Is there a gap in a qubit chain with the moves 0001 ↔ 0100, 0010 ↔ 1000 and 0011 ↔ 0101?

Each site of an infinite chain has the states |0⟩, |1⟩, and H = Σhᵢ, where hᵢ acts on 4 consecutive sites as P₁ + 3P₂ + P₃ + P₄, with orthogonal projectors on
P₁: |0001⟩ − |0100⟩
P₂: 2|0010⟩ − 3|1000⟩
P₃: 2|0011⟩ − |0101⟩
P₄: the span of |0111⟩, |1001⟩
Bound Δ, the infimum of the positive spectrum over all finite defects and domain walls between zero-energy states.

All bounds are rounded outwards (lower ones down, upper ones up). The percentage width comes from the printed bounds, as does the percentage after “at least”, which is rounded down.

The moves conserve the count N(1). Up to period 3, the repeating patterns on which no term acts are 0, 1 and 011.

Upper bounds. H maps a finite defect in such patterns only to other shapes and positions of it, and any positive level among these is at least Δ (z is the Bloch phase per step, tried at ±1). A search of hundreds of defects for low levels gave these examples:
- …111 00 111… and …111 010 111… form a closed class, which stays in place. On it 5H = [[14,−2], [−2,6]]. Here the lowest level is (10 − 2√5)/5 ≤ 1.106.
- …000 1 000… only hops, in steps of 2. On it 26H = 104 − 49z − 49z⁻¹. At z = 1 this is 3/13.
- …111 0 101101… and …111 001 110110… form a closed class, which stays in place. On it 5H = [[1,−2], [−2,14]]. Here the lowest level is (15 − √185)/10 ≤ 0.139853.

On 5 sites, h₁+h₂ splits the strings on which it acts into connected classes. Those with the lowest nonzero levels are:
00010 01000: [[37,−49], [−49,67]]/26, characteristic polynomial 26x² − 104x + 3, eigenvalues (52 − √2626)/26, (52 + √2626)/26
00011 00101 01001 10001 10100: [[169,−52,−65,0,0], [−52,146,0,−180,0], [−65,0,195,0,0], [0,−180,0,335,−65], [0,0,0,−65,65]]/130, characteristic polynomial (x − 1)(260x⁴ − 1560x³ + 2568x² − 1028x + 27), eigenvalues 0.0282, 0.545, 1, 1.93, …
00111 01011 (and 1 more with this spectrum): [[9,−2], [−2,1]]/5, characteristic polynomial 5x² − 10x + 1, eigenvalues (5 − 2√5)/5, (5 + 2√5)/5
10010 11000: [[25,−18], [−18,27]]/13, characteristic polynomial 13x² − 52x + 27, eigenvalues (26 − 5√13)/13, (26 + 5√13)/13

On 7 sites, h₁+h₂+h₃+h₄ has these lowest classes:
0000001 0000100 0010000 1000000: [[13,−13,0,0], [−13,50,−49,0], [0,−49,91,−36], [0,0,−36,54]]/26, characteristic polynomial 676x⁴ − 5408x³ + 10833x² − 5262x + 81, eigenvalues 0.0159, 0.695, 2.08, 5.21
0000010 0001000 0100000: [[37,−49,0], [−49,104,−49], [0,−49,67]]/26, characteristic polynomial 676x³ − 5408x² + 8493x − 312, eigenvalues 0.0376, 2.09, 5.87
the 12 strings connected to 0000011: eigenvalues 0.0496, 0.523, 0.690, 1.03, …
the 9 strings connected to 0000110: eigenvalues 0.0733, 0.715, 1.24, 1.60, …
the 20 strings connected to 0000111: eigenvalues 0.120, 0.299, 0.422, 0.530, …
the 11 strings connected to 0001110: eigenvalues 0.0954, 0.300, 0.567, 0.864, …
the 15 strings connected to 0001111: eigenvalues 0.114, 0.219, 0.290, 0.889, …
0011100 0101100 (and 4 more with this spectrum): [[9,−2], [−2,1]]/5, characteristic polynomial 5x² − 10x + 1, eigenvalues (5 − 2√5)/5, (5 + 2√5)/5
1001110 1010110 (and 1 more with this spectrum): [[14,−2], [−2,1]]/5, characteristic polynomial 5x² − 15x + 2, eigenvalues (15 − √185)/10, (15 + √185)/10

Lower bounds. Let εₘ be the least nonzero level of m consecutive terms with open ends. Terms more than 3 apart commute, so their products are ≥ 0, and ‖h‖ ≤ 3. Squaring the block and adding its translates, as Knabe did, then gives Δ ≥ (mεₘ − 3² × 3)/(m − 3), which no length below makes positive. More flexibly, a semidefinite program makes Σᵢⱼhᵢhⱼ/(m − |i − j|) − γΣhᵢ/m + Y⊗1 − 1⊗Y ≥ 0 on the block, where Y acts on the excited states of m − 1 terms, within each class of strings that they connect. Over all translates Y cancels and only distant products are missing, so H² ≥ γH and Δ ≥ γ.
m | largest matrix | εₘ ≥ | in the class of | unknowns in Y | γ | seconds
4 | 20 | 0.0159 | 0000001 | 160 | 0.0675 | 0.2
5 | 39 | 0.0239 | 00000001 | 588 | 0.139852 | 0.4
6 | 80 | 0.0228 | 000000001 | – | not run | 0.05
7 | 162 | 0.0268 | 0000000001 | – | not run | 0.1
8 | 297 | 0.0262 | 00000000001 | – | not run | 0.3

What mattered at m = 5. Each version of that inequality is limited by a worst block state (uncertified), whose products at distance 0, 1, … add up to about the best γ, in units of its energy. With Y = 0 it has 15, 3, 42, 15, 25% of its energy on successive terms, whereas Y forces equal shares.
version | % of its energy in the leading parts of h | products by distance | γ
Y = 0 | P₂: 82, P₁: 18 | 2.642, −0.782, −2.773, 0.474, ≈0 | none
no products beyond distance 3 | P₃: 36, P₁: 29, P₄: 19, P₂: 16 | 1.315, −0.615, −0.546, −0.028 | 0.125
full | P₃: 68, P₄: 32 | 1.000, −1.176, 0.316, ≈0, ≈0 | 0.139852

So 0.139852 ≤ Δ ≤ 0.139853, a width of under 0.001% of the upper bound. The level ε₈ ≤ 0.0263, with ≈0, 11, 4, 23, 6, 45, 9, 2% of its energy on successive terms, lies at least 81% below Δ: the ends put it inside the bulk gap.